Flux 0 or π in the spinless t–V model on a chain with triangles, four-rings, hexagons and four sites per cell

Spinless fermions move on an infinite one-dimensional lattice with sites A, B, C and D in each cell. Each cell's bonds, with the far end's cell offset in brackets, are of five types:
  α: A–C
  β: B–C, C–D
  γ: B–D
  δ: A–A(1)
  ζ: B–B(1), D–D(1)
Coordination numbers are 3 for A and C, and 4 for B and D.

  H = Σ_bonds [−t T_ij + V n_i n_j],

with T_ij = c†_i c_j + h.c. and n_i = c†_i c_i. Here t = 1 and V = 4. In a second model t has the opposite sign on C–D, in every cell. Which has the lower ground-state energy per site e, at n = 1/8, 1/4, 1/2, 5/8 and 3/4 fermions per site?

Bounds are rounded outwards (lower ones down, upper ones up), and a tiny safety margin can shift even round values. Gaps come from the printed numbers.

Only the product of signs around a ring matters. The mean diagonal element of the k-th power of the matrix −t_ij sums closed walks of k steps. For k = 2 to 5 it is 3.5, −1.5, 23.5 and −25 in the first model, and 3.5, 1.5, 23.5 and 25 in the second, so rings of three sites tell them apart.

Lower bounds come from Anderson's argument. In a symmetry-averaged state equivalent terms have equal means, so one cell of H − μ Σ n_i has the same mean as any cluster operator h with the same total coefficient for each type of term. That mean is at least the lowest level of h over all particle numbers. The equivalent sites are B ~ D. In the second model the symmetries may change signs of c, so within a type a hopping on a reversed bond counts with a minus sign. The coefficients are optimized on the sites A0 B0 C0 D0 A1 B1, and then on A0 B0 C0 D0 A1 B1 C1 D1 A2 B2 C2 D2 B3, in 3 s a point. Sites are named by position, so B1 is site B of cell 1. Upper bounds are from matrix-product states of bond dimension up to 56. The gap between the two is given relative to the energy that the upper bound gains over uncorrelated sites, filled at random.

For the first model at n = 1/2, with sites numbered from 1 as listed, the coefficients on six sites, at μ = 6.35, round to
  h = −T_13 − 1.81 T_23 − 0.19 T_34 − T_24 − T_15 − 2 T_26 + 4 n_1 n_3 + 5.59 n_2 n_3 + 2.41 n_3 n_4 + 4 n_2 n_4 + 4 n_1 n_5 + 8 n_2 n_6 − 4.21 n_1 − 2.14 n_5 − 7.16 n_2 − 3.33 n_4 − 2.21 n_6 − 6.35 n_3.
With 0, 1, 2, … fermions the lowest levels are about 0.00, −9.19, −13.456, −13.458, −13.452, −9.15, 2.60. The proved minimum gives e ≥ [−13.4583 + 6.35 × 2]/4 ≥ −0.190.

For the second, the coefficients on six sites, at μ = 6.37, round to
  h = −T_13 − 2.07 T_23 − 0.07 T_34 − T_24 − T_15 − 2 T_26 + 4 n_1 n_3 + 5.54 n_2 n_3 + 2.46 n_3 n_4 + 4 n_2 n_4 + 4 n_1 n_5 + 8 n_2 n_6 − 4.5 n_1 − 1.87 n_5 − 6.86 n_2 − 3.12 n_4 − 2.76 n_6 − 6.37 n_3.
The levels are about 0.00, −9.26, −13.602, −13.597, −13.594, −9.54, 2.52. The proved minimum gives e ≥ [−13.6020 + 6.37 × 2]/4 ≥ −0.216. A separate certificate, not shown, has less rounded coefficients, and its own minimum over all particle numbers gives −0.215.

The table's other lower bounds, including all those on 13 sites, come from separate certificates that are not shown. Unless stated otherwise, what follows uses the better lower bound in each row.
n | model | lower bound, 6 sites | lower bound, 13 sites | upper bound | uncorrelated sites | gap
1/8 | first | −0.457 | −0.387 | −0.365 | 0.109 | 4.6%
1/8 | second | −0.376 | −0.347 | −0.314 | 0.109 | 7.8%
1/4 | first | −0.783 | −0.568 | −0.509 | 0.438 | 6.2%
1/4 | second | −0.690 | −0.492 | −0.424 | 0.438 | 7.9%
1/2 | first | −0.190 | 0.167 | 0.247 | 1.750 | 5.3%
1/2 | second | −0.215 | 0.155 | 0.229 | 1.750 | 4.9%
5/8 | first | 0.836 | 1.225 | 1.286 | 2.734 | 4.2%
5/8 | second | 0.818 | 1.212 | 1.269 | 2.734 | 3.9%
3/4 | first | 2.575 | 2.822 | 2.861 | 3.938 | 3.6%
3/4 | second | 2.546 | 2.807 | 2.837 | 3.938 | 2.7%

The second energy minus the first lies, at
  n = 1/8: between −0.347 + 0.365 = 0.018 and −0.314 + 0.387 = 0.073, so the first model is lower.
  n = 1/4: between −0.492 + 0.509 = 0.017 and −0.424 + 0.568 = 0.144, so the first model is lower.
  n = 1/2: between 0.155 − 0.247 = −0.092 and 0.229 − 0.167 = 0.062, so these bounds do not decide. The trial energies differ by −0.018.
  n = 5/8: between 1.212 − 1.286 = −0.074 and 1.269 − 1.225 = 0.044, so these bounds do not decide. The trial energies differ by −0.017.
  n = 3/4: between 2.807 − 2.861 = −0.054 and 2.837 − 2.822 = 0.015, so these bounds do not decide. The trial energies differ by −0.024.
The 6-site bounds decide none of these.